Bounds on the charge dispersion of a superconducting island with Josephson energy −10 cos φ − 3 cos 3φ

A superconducting island has H = 4(n − g)² + V in units of its charging energy e²/2C, with V = −10 cos φ − 3 cos 3φ. The phase φ has period 2π, and n = −i d/dφ counts Cooper pairs, with no cut-off. The offset charge is g. V has a local minimum of −13.0 at φ = 0; a local maximum of 13.0 at φ = π. Bound the charge dispersion, Δ, which is the ground energy at g = ½ minus that at g = 0.

Bounds, including derived ones, are rounded outwards (lower ones down, upper ones up). Percentages and the relative width of Δ's interval come from the printed numbers, and keep two significant digits.

Gauging g away makes ψ periodic at g = 0 and antiperiodic at g = ½. Let E₀ be the lowest periodic level, and E₊ and E₋ the lowest even and odd antiperiodic ones, so that Δ = min(E₊, E₋) − E₀. In z = cos φ, V = −12z³ − z. Each of these states has the sign of a known function G, so μₜ = ∫zᵗ Gψ dφ are moments of a positive measure (Handy and Bessis). Write (H − E)Gh = GR, with primes for d/dz. Then ∫GRψ = 0 for h = zᵗ is their recursion, and their Hankel minors are nonnegative.
For E₀, with G = 1 and μ₀ = 1:
  R = (4z² − 4)h″ + 4zh′ + (−12z³ − z − E)h
  −12μₜ₊₃ − μₜ₊₁ + [4t² − E]μₜ − 4t(t − 1)μₜ₋₂ = 0
  μ₃ = (−E − μ₁)/12
  μ₄ = (4μ₁ − Eμ₁ − μ₂)/12
  μ₅ = (−96 + E + μ₁ + 192μ₂ − 12Eμ₂)/144
  μ₂μ₄ − μ₃² = (−E² − 2Eμ₁ − μ₁² + 48μ₁μ₂ − 12Eμ₁μ₂ − 12μ₂²)/144 ≥ 0
For E₊, with G = cos(φ/2) and μ₀ = 1:
  R = (4z² − 4)h″ + (8z − 4)h′ + (−12z³ − z + 1 − E)h
  −12μₜ₊₃ − μₜ₊₁ + [(2t + 1)² − E]μₜ − 4tμₜ₋₁ − 4t(t − 1)μₜ₋₂ = 0
  μ₃ = (1 − E − μ₁)/12
  μ₄ = (−4 + 9μ₁ − Eμ₁ − μ₂)/12
  μ₅ = (−97 + E − 95μ₁ + 300μ₂ − 12Eμ₂)/144
  μ₂μ₄ − μ₃² = (−1 + 2E − E² + 2μ₁ − 2Eμ₁ − 48μ₂ − μ₁² + 108μ₁μ₂ − 12Eμ₁μ₂ − 12μ₂²)/144 ≥ 0
For E₋, with G = sin(φ/2) and μ₀ = 1:
  R = (4z² − 4)h″ + (8z + 4)h′ + (−12z³ − z + 1 − E)h
  −12μₜ₊₃ − μₜ₊₁ + [(2t + 1)² − E]μₜ + 4tμₜ₋₁ − 4t(t − 1)μₜ₋₂ = 0
  μ₃ = (1 − E − μ₁)/12
  μ₄ = (4 + 9μ₁ − Eμ₁ − μ₂)/12
  μ₅ = (−97 + E + 97μ₁ + 300μ₂ − 12Eμ₂)/144
  μ₂μ₄ − μ₃² = (−1 + 2E − E² + 2μ₁ − 2Eμ₁ + 48μ₂ − μ₁² + 108μ₁μ₂ − 12Eμ₁μ₂ − 12μ₂²)/144 ≥ 0

An h with R > 0 contradicts this, and so excludes E. For G = 1 and E = −6.13,
  h = −z⁵ − 2z⁴ − 2z³ − 3.5z² − 6.6z − 4.2
  h′ = −5z⁴ − 8z³ − 6z² − 7z − 6.6
  h″ = −20z³ − 24z² − 12z − 7
  R = 12z⁸ + 24z⁷ + 25z⁶ − 62.13z⁵ − 59.06z⁴ + 49.64z³ + 25.145z² − 14.658z + 2.254
R is positive for −1 < z < 1, with minimum 0.11 at z ≈ 0.904. Here h < 0, so the local energy E + R/h is below E, and E₀ < −6.13.
For G = cos(φ/2) and E = −7.3,
  h = z³ + z² + 2.1
  h′ = 3z² + 2z
  h″ = 6z + 2
  R = −12z⁶ − 12z⁵ − z⁴ + 30.1z³ + 20.3z² − 34.1z + 9.43
R is positive for −1 < z < 1, with minimum 0.56 at z ≈ 0.471. As h > 0 too, the local energy E + R/h exceeds E, and E₊ > −7.3 (Barta).
The table has the best bounds found as more moments are used, each with an exactly checked h. Diagonalization guides the search for E.

moments up to | E₀ | E₊ | E₋ | Δ | seconds
z⁴ | [−11.2, 0.3] | [−10.5, −0.9] | [−6.6, 4.3] | ≤ 10.3 | 0.1
z⁶ | [−7.4, −4.7] | [−7.0, −5.5] | [0.6, 3.8] | ≤ 1.9 | 0.1
z⁸ | [−6.39, −6.17] | [−6.34, −6.226] | [2.47, 2.67] | ≤ 0.164 | 0.1
z¹⁰ | [−6.287, −6.276] | [−6.2764, −6.2719] | [2.5872, 2.5951] | ≤ 0.0151 | 0.2
z¹² | [−6.28179, −6.28139] | [−6.27410, −6.27394] | [2.59158, 2.59199] | [0.00729, 0.00785] | 0.2
z¹⁶ | [−6.28158818, −6.28158798] | [−6.27401248, −6.27401241] | [2.59180807, 2.59180821] | [0.00757550, 0.00757577] | 0.3

The last interval for Δ has a width of 3.6×10⁻⁵ times its midpoint. At g = ½ the ground state is even about φ = 0 in this gauge, and the first excitation energy lies in [8.86582048, 8.86582069].

The same method gives Δ as the capacitance is scaled, with V and the unit of energy kept. The semiclassical estimate is 2ω exp(−S)/√(eπ), where ω is a well's harmonic quantum and S the action under the barrier at ω/2 above the minimum.

factor | Δ | ω | S | estimate | against the nearer bound
0.5 | [0.14225, 0.14239] | 24.33 | 2.802 | 1.01 | 610% above
1 | [0.00757550, 0.00757577] | 17.20 | 6.107 | 0.0262 | 250% above
2 | [0.0001026521, 0.0001026534] | 12.17 | 10.494 | 2.31×10⁻⁴ | 130% above
3 | [0.0000035565, 0.0000035623] | 9.933 | 13.829 | 6.71×10⁻⁶ | 88% above